Casimir bounds for Ni₁₆ as a 16-site fragment of the honeycomb lattice

All 16 sites are Ni²⁺ (s = 1). H = Σ J Sᵢ·Sⱼ over 15 bonds (model values, cm⁻¹):
J = 4 on 1–2, 2–3, 3–4, 4–6, 5–6, 5–10, 6–11, 7–8, 7–12, 9–10, 11–12, 11–13, 13–14, 14–15, 15–16
Bound E₀, the lowest of its 4.3×10⁷ energies, by splitting H into solvable pieces.

Bounds are rounded outwards (lower ones down, upper ones up). Gaps, the slack and its shares come from the printed numbers.

If H is a sum of pieces, E₀ is at least the sum of their lowest eigenvalues. S(A) sums the spins on the sites A, so S(A)² = Σ s(s+1) + 2Σ Sᵢ·Sⱼ. Two such spins of sizes a and b, coupled to c (written a ⊗ b → c), have S(A)·S(B) = [c(c+1) − a(a+1) − b(b+1)]/2. Images are under (1 16)(2 15)(3 14)(4 13)(5 12)(6 11)(7 10)(8 9).

Minimizing each bond, E₀ ≥ −15×4×1×(1 + 1) = −120. That would need S₆·S(4,5,11) = −3×2 = −6, below its minimum −4.

A star is a site with some of its neighbours. A linear program shares the couplings among stars:
  4 S₂·S(1,3) ≥ −4×1×(2 + 1) = −12; likewise S₁₅·S(14,16)
  4 S₄·S(3,6) ≥ −4×1×(2 + 1) = −12; likewise S₁₃·S(11,14)
  2 S₆·S(5,11) ≥ −2×1×(2 + 1) = −6; likewise S₁₁·S(6,12)
  4 S₇·S(8,12) ≥ −4×1×(2 + 1) = −12; likewise S₁₀·S(5,9)
  2 S₅·S₆ ≥ −2×1×(1 + 1) = −4; likewise S₁₁·S₁₂
Pairs in several pieces get their full J: 2×2 = 4 on 5–6, 6–11 (and pairs equivalent by symmetry). So E₀ ≥ −2×12 − 2×12 − 2×6 − 2×12 − 2×4 = −92.

Any state's mean energy bounds E₀ from above. A collinear state with 2, 4, 5, 7, 9, 11, 14, 16 down satisfies every bond and gives −15×4 = −60. In a coupled state Sᵢ acts as gᵢS(A) (projection theorem), with g = 1 at first. Joining A to B adds the energy K times the product S(A)·S(B), where K = Σ J gᵢgⱼ over the bonds between them:
  Align S(1,3) to 2: g = 1/2.
  Align S(5,9) to 2: g = 1/2.
  Align S(8,12) to 2: g = 1/2.
  Align S(14,16) to 2: g = 1/2.
  S(1,3) with S₂, 2 ⊗ 1 → 1: product (2 − 6 − 2)/2 = −3, K = 2×4×(1/2) = 4, energy −12; g scales by (6 − 3)/2 = 3/2 and −1/2.
  S(1,2,3) with S₆, 1 ⊗ 1 → 2: product (6 − 2 − 2)/2 = 1, K = 0, energy 0; g scales by 1/2 and 1/2.
  S₇ with S(8,12), 1 ⊗ 2 → 1: product (2 − 2 − 6)/2 = −3, K = 2×4×(1/2) = 4, energy −12; g scales by (2 − 3)/2 = −1/2 and 3/2.
  S(1,2,3,6) with S₄, 2 ⊗ 1 → 1: product (2 − 6 − 2)/2 = −3, K = 4×(3/8) + 4×(1/2) = 3.5, energy −10.5; g scales by (6 − 3)/2 = 3/2 and −1/2.
  S(14,16) with S₁₅, 2 ⊗ 1 → 1: product (2 − 6 − 2)/2 = −3, K = 2×4×(1/2) = 4, energy −12; g scales by (6 − 3)/2 = 3/2 and −1/2.
  S(1,2,3,4,6) with S(7,8,12), 1 ⊗ 1 → 2: product (6 − 2 − 2)/2 = 1, K = 0, energy 0; g scales by 1/2 and 1/2.
  S₁₁ with S(14,15,16), 1 ⊗ 1 → 2: product (6 − 2 − 2)/2 = 1, K = 0, energy 0; g scales by 1/2 and 1/2.
  S(11,14,15,16) with S₁₃, 2 ⊗ 1 → 1: product (2 − 6 − 2)/2 = −3, K = 4×(1/2) + 4×(3/8) = 3.5, energy −10.5; g scales by (6 − 3)/2 = 3/2 and −1/2.
  S(5,9) with S₁₀, 2 ⊗ 1 → 1: product (2 − 6 − 2)/2 = −3, K = 2×4×(1/2) = 4, energy −12; g scales by (6 − 3)/2 = 3/2 and −1/2.
  S(1,2,3,4,6,7,8,12) with S(11,13,14,15,16), 2 ⊗ 1 → 1: product (2 − 6 − 2)/2 = −3, K = 2×4×(3/8)×(3/4) = 2.25, energy −6.75; g scales by (6 − 3)/2 = 3/2 and −1/2.
  S(1,2,3,4,6,7,8,11…16) with S(5,9,10), 1 ⊗ 1 → 0: product (0 − 2 − 2)/2 = −2, K = 4×(9/16)×(3/4) = 1.6875, energy −3.375.
So E₀ ≤ −4×12 − 2×10.5 − 6.75 − 3.375 = −79.125, with S = 0.

method | certified E₀ | relative gap to −83.546
15 bonds | ≥ −120.000 | 44%
+ 18 stars | ≥ −92.000 | 10%
+ mixtures of S(A)², S(B)², S(A)·S(B) on pairs, ≤ 6 connected sites, stars or bicliques (0.3 s) | ≥ −92.000 | 10%
SDP, ⟨O†O⟩ ≥ 0 for O linear in the spins (64 moments, <0.1 s) | ≥ −120.001 | 44%
collinear | ≤ −60.000 | 28%
coupled | ≤ −79.125 | 5.3%
matrix-product state (80 multiplets kept, S = 0, 1 s) | ≤ −83.546 | 0

Uncertified ⟨Sᵢ·Sⱼ⟩, averaged over images, in the matrix-product state (coupled state in brackets): −1.667 (−1.500) on 1–2, −1.248 (−1.500) on 2–3, −1.504 (−1.125) on 3–4, −1.214 (−1.500) on 4–6, −1.347 (−0.844) on 5–6, −1.289 (−1.500) on 5–10, −1.071 (−0.844) on 6–11, −1.640 (−1.500) on 7–8. The last split's slack, −83.546 + 92 = 8.454, divides among its pieces by how far their means in that state (from unrounded correlations) exceed their minima:
piece | mean | minimum | share with images
2 S₅·S₆ | −2.7 | −4 | 31%
2 S₆·S(5,11) | −4.84 | −6 | 27%
4 S₄·S(3,6) | −10.87 | −12 | 27%
4 S₂·S(1,3) | −11.66 | −12 | 8%
4 S₇·S(8,12) | −11.71 | −12 | 7%